Ground-state phase diagram of the lattice gas on the pyrochlore lattice

The infinite pyrochlore lattice has sites (0,0,0), (1,1,0), (1,0,1), (0,1,1), repeated with periods (2,2,0), (2,0,2) and (0,2,2), with metric R² = x² + y² + z². Each site has an occupation n = 0 or 1, and H = Σ V nᵢnⱼ + Σ W nᵢnⱼnₖ − Σ μ nᵢ, counting each pair once, with couplings labelled by symmetry class. W acts on every image of the triangle (−1,−1,0), (0,0,0), (1,0,1) (6 per site).

class | R² | example | pairs per site
1 | 2 | (0,0,0) to (1,1,0) | 3

Bound the ground-state energy per site, E₀, for all real V₁, W and μ.

With spatial averages θ = ⟨n⟩, P = ⟨nᵢnⱼ⟩ and T = ⟨nᵢnⱼnₖ⟩, the energy per site is E = −μθ + 3V₁P₁ + 6WT. An inequality that holds in every state of a small cluster can be averaged over all the cluster's symmetry images. That makes it a linear constraint on these moments in any configuration, periodic or not. Below, a, b, c, … are the values on a cluster's sites, in order, and brackets give the classes of their pairs.

On the pair a (0,0,0), b (1,1,0) [in class 1], L₁ = ⟨(1−a)(1−b)⟩ = 1 − 2θ + P₁ ≥ 0.
On the triangle a (−1,−1,0), b (0,0,0), c (1,0,1) [ab, bc in class 1; abc in T], ⟨ab(1−c) + bc(1−a)⟩ = 2P₁ − 2T, so L₂ = P₁ − T ≥ 0.
On the sites of L₂, L₃ = ⟨b(1−a)(1−c)⟩ = θ − 2P₁ + T ≥ 0.
On the tetrahedron a (−1,−1,0), b (0,0,0), c (1,0,1), d (0,1,1) [ab, bc, bd, cd in class 1; abc, abd in T], L₄ = ⟨a(1−c)(1−d) + bcd(1−a) + (1−a)(1−b)(1−c)(1−d)⟩ = 1 − 3θ + 4P₁ − 2T ≥ 0.
On the regular tetrahedron a (0,0,0), b (1,1,0), c (1,0,1), d (0,1,1) [all pairs in class 1], the integer N = a+b+c+d has ⟨N⟩ = 4θ and ⟨N²⟩ = 4θ + 12P₁, so (N−1)(N−2) ≥ 0 gives L₅ = 1 − 4θ + 6P₁ ≥ 0.
On the sites of L₅, N = a+b+c+d has ⟨N⟩ = 4θ and ⟨N²⟩ = 4θ + 12P₁, so (N−2)(N−3) ≥ 0 gives L₆ = 3 − 8θ + 6P₁ ≥ 0.
On a (2,1,−1), b (1,2,−1), c (0,0,0), d (1,1,0), e (2,2,0), f (1,0,1), g (0,1,1), add these lines, whose means follow the arrows:
  −(a + b + c + e + f + g) − 2d → −8θ
  2(ad + bd + cd + de + df + dg) + ab + ae + be + cf + cg + fg → 18P₁
  −2(acd + adf + bcd + bdg + def + deg) → −12T
Over 2⁷ states the least sum is −2, so L₇ = 1 − 4θ + 9P₁ − 6T ≥ 0.
On a (0,−2,−2), b (−2,0,−2), c (0,−1,−1), d (−1,0,−1), e (−2,−2,0), f (−1,−1,0), g (0,0,0), k (1,1,0), l (2,2,0), m (1,0,1), o (0,1,1), p (2,0,2), r (0,2,2), add:
  6g − 2(c + d + f + k + m + o) → −6θ
  cd + cf + df + km + ko + mo − (ac + bd + ef + kl + mp + or) − 3(cg + dg + fg + gk + gm + go) → −18P₁
  3(cgk + cgm + dgk + dgo + fgm + fgo) + acd + acf + bcd + bdf + cef + def + klm + klo + kmp + kor + mop + mor → 30T
Over 2¹³ states the least sum is −6, so L₈ = 1 − θ − 3P₁ + 5T ≥ 0.

These, with the obvious T ≥ 0, enclose a polytope with 8 vertices. As E is linear, its least value at a vertex bounds E₀ from below.

vertex | k with Lₖ = 0 | θ | P₁ | T | E
I | 1, 2, 3, 4, 7 | 1 | 1 | 1 | 3V₁ + 6W − μ
II | 1, 3, 6, 8 | 3/4 | 1/2 | 1/4 | (6V₁ + 6W − 3μ)/4
III | 5, 6, 8 | 1/2 | 1/6 | 0 | (V₁ − μ)/2
IV | 2, 5, 7 | 1/4 | 0 | 0 | −μ/4
V | 2, 3 | 0 | 0 | 0 | 0
VI | 4, 5, 6, 7 | 1/2 | 1/6 | 1/12 | (V₁ + W − μ)/2
VII | 1, 4, 6 | 3/4 | 1/2 | 3/8 | (6V₁ + 9W − 3μ)/4
VIII | 3, 8 | 2/5 | 1/5 | 0 | (3V₁ − 2μ)/5

Periodic structures realize these:
I: the full lattice.
II: vacancies only where x − y − z ≡ 2 mod 4 (4-site cell, space group R-3m).
III: particles only where x ≡ 1 mod 2 (4-site cell, space group Imma).
IV: particles only where x − y − z ≡ 2 mod 4 (4-site cell, space group R-3m).
V: the empty lattice.
VI: particles only where 2x + y ≡ 0, 3 mod 4 (8-site cell, space group P4₁22).
VII: vacancies only at (0,0,0), (2,3,1), (3,1,2), (1,2,3), with periods (4,0,0), (0,4,0), (0,0,4) (16-site cell, space group P4₁32).
VIII: particles only where 3x − z ≡ 0, 1, 7, 8 mod 10 (20-site cell, space group I4₁/a).

As all 8 are realized, the bound is always exact. A realized vertex is a ground state wherever no adjacent vertex (in brackets) is lower, for example:
II: 6V₁ + 18W ≥ μ (I), μ ≥ 4V₁ + 6W (III), W ≥ 0 (VII), 7μ ≥ 18V₁ + 30W (VIII).
III: 4V₁ + 6W ≥ μ (II), μ ≥ 2V₁ (IV), W ≥ 0 (VI), V₁ + μ ≥ 0 (VIII).
IV: 4V₁ + 8W ≥ μ (I), 2V₁ ≥ μ (III), μ ≥ 0 (V), 2V₁ + 2W ≥ μ (VI).
V: 3V₁ + 6W ≥ μ (I), μ ≤ 0 (IV), 3V₁ ≥ 2μ (VIII).
VI: 5V₁ + 11W ≥ μ (I), W ≤ 0 (III), μ ≥ 2V₁ + 2W (IV), 4V₁ + 7W ≥ μ (VII).
VII: 6V₁ + 15W ≥ μ (I), W ≤ 0 (II), μ ≥ 4V₁ + 7W (VI).
VIII: 18V₁ + 30W ≥ 7μ (II), V₁ + μ ≤ 0 (III), 2μ ≥ 3V₁ (V).

The last table starts from the box in which each moment has its own range, and admits the Lₖ by cluster size. It counts the region's vertices and those that a structure realizes. The searches whose results were kept took 0.4 s, with candidate clusters and inequalities already listed.

inequalities | vertices | realized | relative volume
none | 8 | 2 | 54.2
up to 2 sites | 8 | 2 | 40.6
up to 3 sites | 4 | 2 | 1.50
up to 4 sites | 9 | 7 | 1.09
up to 7 sites | 8 | 7 | 1.04
up to 13 sites | 8 | 8 | 1.00